A quantum Hall bilayer at total filling 4/5 of the lowest Landau level, with bare Coulomb repulsion

Spin-polarized electrons, half in each of two infinite planes, are confined to the lowest Landau level, at total filling ν = 4/5, with no tunnelling. Lengths are in magnetic lengths ℓ, and energies in e²/ℓ. The pair potential is v(r) = 1/r, with transform v̂(k) = 2π/k. Between the layers it is v_o = v(√(r² + d²)), for separations d = 0.4, 1.5 and 4. We bound ε, the least interaction energy per particle less the uniform mean field, in this projected model.

Bounds are rounded outwards: lower ones and their terms down, and upper ones (the trial states' energies) up. Gaps and percentages come from the printed numbers.

A particle has on average aₘ ≥ 0 partners of relative angular momentum m in its own layer, and bₘ ≥ 0 in the other. The guiding centres Rⱼ have three nonnegative structure factors s = ⟨|Σⱼσⱼ exp(ik·Rⱼ)|²⟩/N, averaged over angles. In s₊, σ = 1 and the mean density's peak is removed; in s₋, σ = ±1 by layer; and in sₓ, σ flips the layer. With [f] = ∫s f exp(−x/2) dx, x = k² and Laguerre's Lₘ(x),

aₘ = 4/5 − 2(−1)ᵐ + ([Lₘ]₊ + [Lₘ]₋)/2, bₘ = 4/5 + ([Lₘ]₊ − [Lₘ]₋)/2, [Lₘ]ₓ = (−1)ᵐ(2 − bₘ).

The last relation holds because swapping a pair's labels is, by the statistics, swapping its positions. Likewise aₘ = 0 for even m. With U_± = (v̂ ± v̂_o)/(8π), ε = ε₀ + ([U₊]₊ + [U₋]₋)/2, where ε₀ = −½∫(U₊ + U₋) exp(−x/2) dx = −0.62666, rounded down. Since s ≥ 0, any W ≤ U has [W] ≤ [U], and any Y ≥ 0 has [Y] ≥ 0. A certificate is a W whose moment the constraints bound from below. Interval arithmetic proves each inequality for all x > 0.

d = 0.4.
W₊ = 0.16L₀ + 0.007L₁ = 0.167 − 0.007x ≤ U₊
W₋ = 0.081L₀ + 0.005L₁ = 0.086 − 0.005x ≤ U₋

x | 0.5 | 1 | 2 | 4 | 7 | 10 | 15
U₊ | 0.6200 | 0.4176 | 0.2772 | 0.1812 | 0.1273 | 0.1014 | 0.0783
W₊ | 0.1635 | 0.1600 | 0.1530 | 0.1390 | 0.1180 | 0.0970 | 0.0620
U₋ | 0.0871 | 0.0824 | 0.0764 | 0.0688 | 0.0617 | 0.0567 | 0.0508
W₋ | 0.0835 | 0.0810 | 0.0760 | 0.0660 | 0.0510 | 0.0360 | 0.0110

So [W₊]₊ + [W₋]₋ = 0.458 − 0.334ν + 0.079b₀ + 0.012a₁ + 0.002b₁, and ε ≥ −0.62666 + 0.09540 = −0.53126.

d = 1.5.
W₊ = 0.18L₀ + 0.017L₁ = 0.197 − 0.017x ≤ U₊
W₋ = 0.167L₀ + 0.017L₁ = 0.184 − 0.017x ≤ U₋
Y = 0.001L₀ ≥ 0

x | 0.5 | 1 | 2 | 3.1 | 4.3 | 7 | 10 | 15
U₊ | 0.4760 | 0.3058 | 0.1980 | 0.1521 | 0.1259 | 0.0963 | 0.0797 | 0.0647
W₊ | 0.1885 | 0.1800 | 0.1630 | 0.1443 | 0.1239 | 0.0780 | 0.0270 | −0.0580
U₋ | 0.2311 | 0.1942 | 0.1556 | 0.1319 | 0.1152 | 0.0927 | 0.0784 | 0.0644
W₋ | 0.1755 | 0.1670 | 0.1500 | 0.1313 | 0.1109 | 0.0650 | 0.0140 | −0.0710
Y | 0.0010 | 0.0010 | 0.0010 | 0.0010 | 0.0010 | 0.0010 | 0.0010 | 0.0010

So [W₊]₊ + [W₋]₋ − [Y]ₓ = 0.624 − 0.394ν + 0.014b₀ + 0.034a₁, and ε ≥ −0.6267 + 0.1544 = −0.4723.

d = 4.
W₊ = 0.1845L₀ + 0.0205L₁ = 0.205 − 0.0205x ≤ U₊
W₋ = W₊ ≤ U₋

x | 0.5 | 1 | 2 | 3.3 | 3.4 | 7 | 10 | 15
U₊ | 0.3745 | 0.2546 | 0.1774 | 0.1377 | 0.1357 | 0.0945 | 0.0791 | 0.0645
W₊ | 0.1948 | 0.1845 | 0.1640 | 0.1374 | 0.1353 | 0.0615 | 0 | −0.1025
U₋ | 0.3327 | 0.2454 | 0.1762 | 0.1375 | 0.1355 | 0.0945 | 0.0791 | 0.0645

So [W₊]₊ + [W₋]₋ = 0.656 − 0.41ν + 0.041a₁, and ε ≥ −0.6267 + 0.1640 = −0.4627.

Upper bounds come from Hartree–Fock states. In a coherent one every electron is in the layers' even superposition, and in a staggered one each layer has its own shifted copy of the pattern.

State | d = 0.4 | d = 1.5 | d = 4
coherent uniform occupation | −0.4377 | −0.353 | −0.297
coherent stripes | −0.4771 (period 5.1) | −0.389 (period 5.2) | −0.327 (period 5.3)
coherent triangular Wigner crystal | −0.4862 (of holes) | −0.397 (of holes) | −0.333 (of holes)
coherent triangular crystal of 2-particle bubbles | −0.4676 (of holes) | −0.382 (of holes) | −0.323 (of holes)
staggered stripes | −0.4671 (period 10.5) | −0.398 (period 4.7) | −0.392 (period 4.2)
staggered triangular Wigner crystal | −0.4220 | −0.413 | −0.412
staggered square Wigner crystal | −0.4320 | −0.414 | −0.410

Optimized lower bounds follow, first from the pair constraints up to a given m, and last with one group of them left out.

Constraints | d = 0.4 | d = 1.5 | d = 4 | Time
s ≥ 0 alone | −0.6267 | −0.627 | −0.627 | –
m ≤ 1 | −0.5301 | −0.471 | −0.463 | 0.08 s
m ≤ 3 | −0.5270 | −0.469 | −0.459 | 0.1 s
m ≤ 5 | −0.5257 | −0.468 | −0.457 | 0.1 s
m ≤ 7 | −0.5249 | −0.468 | −0.457 | 0.2 s
m ≤ 11 | −0.5247 | −0.467 | −0.457 | 0.3 s
m ≤ 15 | −0.5247 | −0.467 | −0.456 | 0.4 s
m ≤ 19 | −0.5247 | −0.467 | −0.456 | 0.4 s
m ≤ 19 without the statistics' zeros | −0.5268 | −0.468 | −0.459 | –
m ≤ 18 without aₘ ≥ 0 | −0.5249 | −0.478 | −0.472 | –
m ≤ 19 without bₘ ≥ 0 | −0.5408 | −0.469 | −0.457 | –
m ≤ 19 without sₓ ≥ 0 | −0.5247 | −0.467 | −0.456 | –

With gaps relative to the best trial energy:
At d = 0.4, −0.5247 ≤ ε ≤ −0.4862 (7.9%).
At d = 1.5, −0.467 ≤ ε ≤ −0.414 (13%).
At d = 4, −0.456 ≤ ε ≤ −0.412 (11%).

The first amplitudes at the relaxations' optima are uncertified, and 0 means under 0.0005.

m | 0 | 1 | 2 | 3 | 4 | 5 | 6 | 7
pseudopotential Vₘ in a layer | 0.886 | 0.443 | 0.332 | 0.277 | 0.242 | 0.218 | 0.200 | 0.186
d = 0.4, Vₘ across | 0.717 | 0.430 | 0.328 | 0.275 | 0.241 | 0.217 | 0.199 | 0.185
d = 0.4, aₘ | 0 | 0 | 0 | 3.11 | 0 | 0.54 | 0 | 2.45
d = 0.4, bₘ | 0 | 1.68 | 2.30 | 0 | 0 | 0 | 0 | 2.04
d = 1.5, Vₘ across | 0.449 | 0.347 | 0.289 | 0.252 | 0.225 | 0.206 | 0.191 | 0.178
d = 1.5, aₘ | 0 | 0 | 0 | 2.13 | 0 | 4.10 | 0 | 0
d = 1.5, bₘ | 0 | 1.88 | 2.09 | 0.01 | 0 | 0 | 0 | 0.67
d = 4, Vₘ across | 0.226 | 0.208 | 0.193 | 0.181 | 0.170 | 0.162 | 0.154 | 0.147
d = 4, aₘ | 0 | 0 | 0 | 2.04 | 0 | 4.31 | 0 | 0.15
d = 4, bₘ | 0 | 2.24 | 1.41 | 0 | 0 | 0.17 | 0.50 | 0.77